Twelve strictly correlated electrons in a Gaussian dot with a Gaussian core

In the continuous plane, twelve electrons have a density ρ that is the sum of a part ∝ exp(−r²), holding 4, and a part ∝ exp(−r²/4), holding 8. Pairs at distance d repel with w = 1/d. V is the least mean repulsion of any plan, a joint distribution of the 12 positions with density ρ.

Bounds on V and on integrals are rounded outwards (lower ones down, upper ones up), and percentages come from the printed numbers unless stated otherwise. The tangent's constant term is rounded down.

For a closed-form bound, project each position stereographically to a unit vector X in three dimensions, with r = 1.1 on the equator. Then 1/d = cc′/|X − X′| for c² = 2.2/(1.21 + r²). By its tangent in |X − X′|² near 1.5², 1/|X − X′| is at least 0.7037 + 0.2963 X·X′. The pair sums are squares of Σc and ΣcX less self-terms, and a mean square is at least the squared mean. With ∫ρc ≥ 10.43, ∫ρc² ≤ 9.958 and |∫ρcX| ≥ 0.75, this gives V ≥ ½[0.7037(10.43² − 9.958) + 0.2963(0.75² − 9.958)] ≥ 33.3.

Upper bounds. The mean number N(r) within r is 1, 2, … at r = 0.422, 0.618, 0.788, 0.951, 1.12, 1.30, 1.50, 1.73, 2.01, 2.36, 2.88. Cut ρ into 2400 thin annuli of equal weight, deal them into 200 equally likely configurations, optimize each one's angles and rotate it at random. Placing electrons at N(r) = t, 1 + t, 2 + t, … for 0 < t < 1 gives V ≤ 37.0552, the zigzag t, 2 − t, 2 + t, 4 − t, 4 + t, … gives 36.9431, and annealing the deal gives 36.9007 (10 s).

Lower bounds. Suppose w ≥ g = u(r) + u(r′) + Σ_{l≤L} K_l(r, r′) cos lθ at all radii and mutual angles θ, where each kernel K_l is positive semidefinite. Summed over all pairs and self-pairs, its term is a sum of squared multipole moments, which average at least those of ρ (zero for l > 0). So V ≥ 11∫ρu + ½∬ρρK₀ − ½Σ∫ρK_l(r, r). A semidefinite program finds g in 20 radial splines, and interval arithmetic checks it everywhere, lowering it slightly where needed. Gaps to the best plan are relative to its repulsion:
L | unknowns | V ≥ | gap | time | g at r = r′ = 1.3
0 | 210 | 27.1572 | 26% | 5 s | 0.385
1 | 420 | 33.9086 | 8.1% | 7 s | 0.540 + 0.218 cos θ
2 | 630 | 36.0065 | 2.4% | 8 s | 0.627 + 0.337 cos θ + 0.095 cos 2θ
3 | 840 | 36.6806 | 0.60% | 9 s | 0.683 + 0.423 cos θ + 0.158 cos 2θ + 0.046 cos 3θ
4 | 1050 | 36.8553 | 0.12% | 11 s | 0.713 + 0.470 cos θ + 0.194 cos 2θ + 0.072 cos 3θ + 0.019 cos 4θ
6 | 1470 | 36.8767 | 0.065% | 18 s | 0.726 + 0.491 cos θ + 0.212 cos 2θ + 0.086 cos 3θ + 0.029 cos 4θ + 0.006 cos 5θ
8 | 1890 | 36.8778 | 0.062% | 24 s | 0.726 + 0.491 cos θ + 0.212 cos 2θ + 0.086 cos 3θ + 0.029 cos 4θ + 0.006 cos 5θ
Terms of g under 0.0005 in size are left out.

So 36.8778 ≤ V ≤ 36.9007. What follows is uncertified. In the best plan, multipole fluctuations account for 3% of the unrounded gap (l = 0), 7% (l = 1), 9% (l = 2), 5% (l = 3), 2% (l = 4) and 5% (l = 5). The rest is any other l, w − g on the plan's pairs, and discretization.

The bound's derivative approximates the Kantorovich potential v = δV/δρ; a trap −v would balance the repulsion. The last three columns are averages over the best plan, for an electron at r and for the count within r:
r | N(r) | ρ | v − v(3.8) | r² × outward force | distance to nearest neighbour | count's variance
0.18 | 0.19 | 1.9 | 7.06 | 0.03 | 0.82 | 0.15
0.32 | 0.59 | 1.8 | 6.87 | 0.18 | 0.80 | 0.24
0.58 | 1.79 | 1.5 | 6.28 | 0.91 | 0.82 | 0.44
0.79 | 3.01 | 1.2 | 5.67 | 1.88 | 0.84 | 0.16
0.98 | 4.18 | 0.99 | 5.08 | 3.01 | 0.89 | 0.39
1.2 | 5.47 | 0.75 | 4.38 | 4.37 | 0.96 | 0.43
1.4 | 6.54 | 0.57 | 3.79 | 5.57 | 1.0 | 0.41
1.7 | 7.89 | 0.38 | 2.98 | 7.15 | 1.2 | 0.26
2 | 8.98 | 0.26 | 2.30 | 8.46 | 1.3 | 0.20
2.4 | 10.09 | 0.15 | 1.56 | 9.53 | 1.5 | 0.47
3.2 | 11.38 | 0.049 | 0.524 | 10.66 | 2.1 | 0.24
3.8 | 11.78 | 0.017 | 0 | 10.99 | 2.6 | 0.17

How closely the rounded series for g follow w at r = r′ = 1.3 (rounded and not yet lowered, they can slightly exceed it):
θ | w | L = 1 | L = 2 | L = 4 | L = 8
15° | 2.947 | 0.751 | 1.035 | 1.395 | 1.461
30° | 1.486 | 0.729 | 0.966 | 1.208 | 1.238
45° | 1.005 | 0.694 | 0.865 | 0.975 | 0.979
60° | 0.769 | 0.649 | 0.748 | 0.770 | 0.768
75° | 0.632 | 0.596 | 0.632 | 0.625 | 0.629
90° | 0.544 | 0.540 | 0.532 | 0.538 | 0.543
105° | 0.485 | 0.484 | 0.458 | 0.484 | 0.485
120° | 0.444 | 0.431 | 0.411 | 0.444 | 0.443
150° | 0.398 | 0.351 | 0.383 | 0.393 | 0.397
180° | 0.385 | 0.322 | 0.385 | 0.384 | 0.384

Each program's dual is a relaxed pair distribution. In any plan 12 + 2⟨Σ_{i<j} cos lθ⟩ is a mean square, but these distributions need to keep it nonnegative only for l ≤ L:
l | L = 1 | L = 2 | L = 4 | L = 8 | plan
1 | 0.1 | 0.2 | 0.5 | 0.3 | 0.01
2 | −111 | 0.9 | 1.1 | 1.5 | 2.1
3 | 42 | −96 | 0.7 | 0.4 | 0.1
4 | 119 | 56 | 9 | 10 | 11
5 | −33 | 15 | −25 | 0.9 | 0.2
6 | −70 | 85 | 56 | 23 | 38

Some of the plan's configurations, as radii and angles from the outermost, with their repulsion before rounding:
4.2 at 0°, 2.2 at 172°, 2.0 at 249°, 1.9 at 98°, 1.7 at 318°, 1.6 at 32°, 1.0 at 208°, 0.96 at 141°, 0.84 at 276°, 0.75 at 72°, 0.71 at 352°, 0.13 at 192°: repulsion 36.7
3.6 at 0°, 2.4 at 163°, 2.2 at 249°, 1.9 at 88°, 1.6 at 315°, 1.4 at 25°, 1.2 at 202°, 1.0 at 138°, 0.86 at 267°, 0.69 at 71°, 0.60 at 344°, 0.23 at 188°: repulsion 36.9
3.3 at 0°, 2.6 at 163°, 2.2 at 254°, 1.9 at 86°, 1.5 at 317°, 1.4 at 25°, 1.2 at 203°, 1.1 at 138°, 0.86 at 265°, 0.68 at 75°, 0.51 at 343°, 0.29 at 185°: repulsion 37.0
3.2 at 0°, 2.7 at 151°, 2.3 at 250°, 1.8 at 77°, 1.5 at 312°, 1.3 at 197°, 1.3 at 18°, 1.1 at 132°, 0.91 at 257°, 0.62 at 71°, 0.48 at 331°, 0.35 at 184°: repulsion 37.0
3.0 at 0°, 2.8 at 147°, 2.4 at 251°, 1.8 at 74°, 1.5 at 311°, 1.4 at 195°, 1.2 at 15°, 1.1 at 131°, 0.93 at 254°, 0.59 at 71°, 0.45 at 326°, 0.40 at 182°: repulsion 37.0